Bounds on the charge gap of an acyclic C₁₁H₁₃ non-Kekulé triradical in the Hubbard model

The molecule is C₁₁H₁₃, with the SMILES [CH2]C(=C)C=CC=CC=C([CH2])[CH2]. Its 11 carbons, numbered in that order, have one π orbital each, and the 10 bonds are 1–2–3, 4–5–…–10, 2–4 and 9–11. The Hamiltonian is H = −t Σ hᵢⱼ + U Σ nᵢ↑nᵢ↓, where hᵢⱼ = Σσ (c†ᵢσ cⱼσ + h.c.) hops along a bond. Here t = 1 and U = 1, so energies are in units of t.

E(N) is the lowest energy of this finite lattice model with N π electrons and any spin. We bound Δ = E(12) + E(10) − 2E(11), the model's ionization energy less its electron affinity.

Bounds are rounded outwards (lower ones down, upper ones up). Differences and percentages come from the printed numbers.

The Hückel levels are ±2, ±1.8478, ±1.4142, ±0.7654 and 0 (three times), so 11 free electrons leave an open shell, with three in the three orbitals at 0. The graph is bipartite, so particle–hole symmetry gives E(12) = E(10) + 1.

energy | N = 10 | N = 11 | N = 12 | second difference
free electrons | −12.0548 | −12.0548 | −12.0548 | 0.0000
least interaction energy | 0 | 0 | 1 | 1
best determinant found (upper bounds) | −10.051 | −9.715 | −9.051 | 0.328
Lanczos vector (upper bounds) | −10.213 | −9.861 | −9.213 | 0.296

The Lanczos vectors have spins 0, 3/2 and 0. To prove Δ > 0, lower bounds on E(10) and E(12) must add up to more than 2×(−9.861) = −19.722. For each N we minimize ⟨H⟩ over moments for which ⟨A†B⟩ is a positive semidefinite matrix and ⟨A†(Σnᵢ − N)⟩ = 0, averaging over the eight permutations of the atoms that preserve H, and verify the dual solution in interval arithmetic. For N = 11 every multiplet has a member with total Sᶻ = ½, so that is fixed too. Rung 0 draws A and B from 1, cᵢσ, nᵢ, nᵢ↑nᵢ↓, cᵢ↑cᵢ↓ and the spins Sᵢ, and each later rung adds a family, all together with adjoints, spin-rotated images and i ↔ j.

rung | added | most moments | seconds | E(10) ≥ | E(11) ≥ | E(12) ≥ | Δ ≥ | Δ ≤
0 | – | 173 | 0.3 | −12.055 | −12.055 | −11.055 | −3.388 | 4.684
1 | nᵢ↓cᵢ↑ on the 11 atoms | 231 | 0.3 | −10.618 | −10.225 | −9.618 | −0.514 | 1.024
2 | Sᶻᵢcⱼ↑ + S⁻ᵢcⱼ↓ on the 10 bonds | 415 | 0.8 | −10.382 | −9.980 | −9.382 | −0.042 | 0.534
3 | Sᶻᵢcₖ↑ + S⁻ᵢcₖ↓ on the 11 pairs i, k two bonds apart | 711 | 2.2 | −10.282 | −9.935 | −9.282 | 0.158 | 0.444
4 | nᵢcⱼ↑ on the 10 bonds | 1064 | 7.5 | −10.275 | −9.930 | −9.275 | 0.172 | 0.434
5 | c†ⱼ↓cᵢ↑cᵢ↓ on the 10 bonds | 1501 | 14 | −10.257 | −9.910 | −9.257 | 0.208 | 0.394
6 | c†c and cc on all 55 pairs (the D, Q and G conditions) | 2680 | 53 | −10.231 | −9.878 | −9.231 | 0.260 | 0.330
7 | the spin-½ parts of c†cc, one factor per atom, on the 11 connected triples | 4258 | 203 | −10.225 | −9.872 | −9.225 | 0.272 | 0.318

Rung 3 is the first to prove Δ > 0. By the last, 11 electrons are favoured over both 10 and 12 for every chemical potential between −9.861 + 10.225 = 0.364 and −9.225 + 9.861 = 0.636. Rung 7 shows that the determinants' 0.328 is too high. The last brackets on the three energies are 0.012, 0.011 and 0.012 wide, which makes that on Δ 0.046 wide, or 16% of the trial states' |Δ|.

Rung 6 gives these bounds when it is told less about the sector.

rung 6 with | E(10) ≥ | E(11) ≥ | E(12) ≥ | Δ ≥ | Δ ≤
no condition on Sᶻ | −10.231 | −9.880 | −9.231 | 0.260 | 0.334
only ⟨Σnᵢ⟩ = N | −10.231 | −9.880 | −9.231 | 0.260 | 0.334

These are some of the last rung's uncertified moments, with the symmetry-averaged trial states' in brackets.

moment | N = 10 | N = 11 | N = 12
⟨n₁⟩ | 0.939 (0.942) | 1.000 (1.000) | 1.061 (1.058)
⟨n₂⟩ | 0.978 (0.980) | 1.000 (1.000) | 1.022 (1.020)
⟨n₄⟩ | 0.796 (0.790) | 1.000 (1.000) | 1.204 (1.210)
⟨n₅⟩ | 0.952 (0.953) | 1.000 (1.000) | 1.048 (1.047)
⟨n₆⟩ | 0.791 (0.785) | 1.000 (1.000) | 1.209 (1.215)
Σ⟨nᵢ↑nᵢ↓⟩ | 1.620 (1.641) | 1.973 (1.998) | 2.620 (2.641)

For other values of U rung 5 gives:

U | E(10) | E(11) | E(12) | Δ ≥ | trial Δ | Δ ≤
2 | [−8.856, −8.751] | [−8.158, −8.059] | [−6.856, −6.751] | 0.406 | 0.616 | 0.814
4 | [−6.952, −6.723] | [−5.707, −5.548] | [−2.952, −2.723] | 1.192 | 1.650 | 1.968
8 | [−5.056, −4.753] | [−3.308, −3.187] | [2.944, 3.247] | 4.262 | 4.868 | 5.110
16 | [−3.641, −3.443] | [−1.726, −1.663] | [12.359, 12.557] | 12.044 | 12.440 | 12.566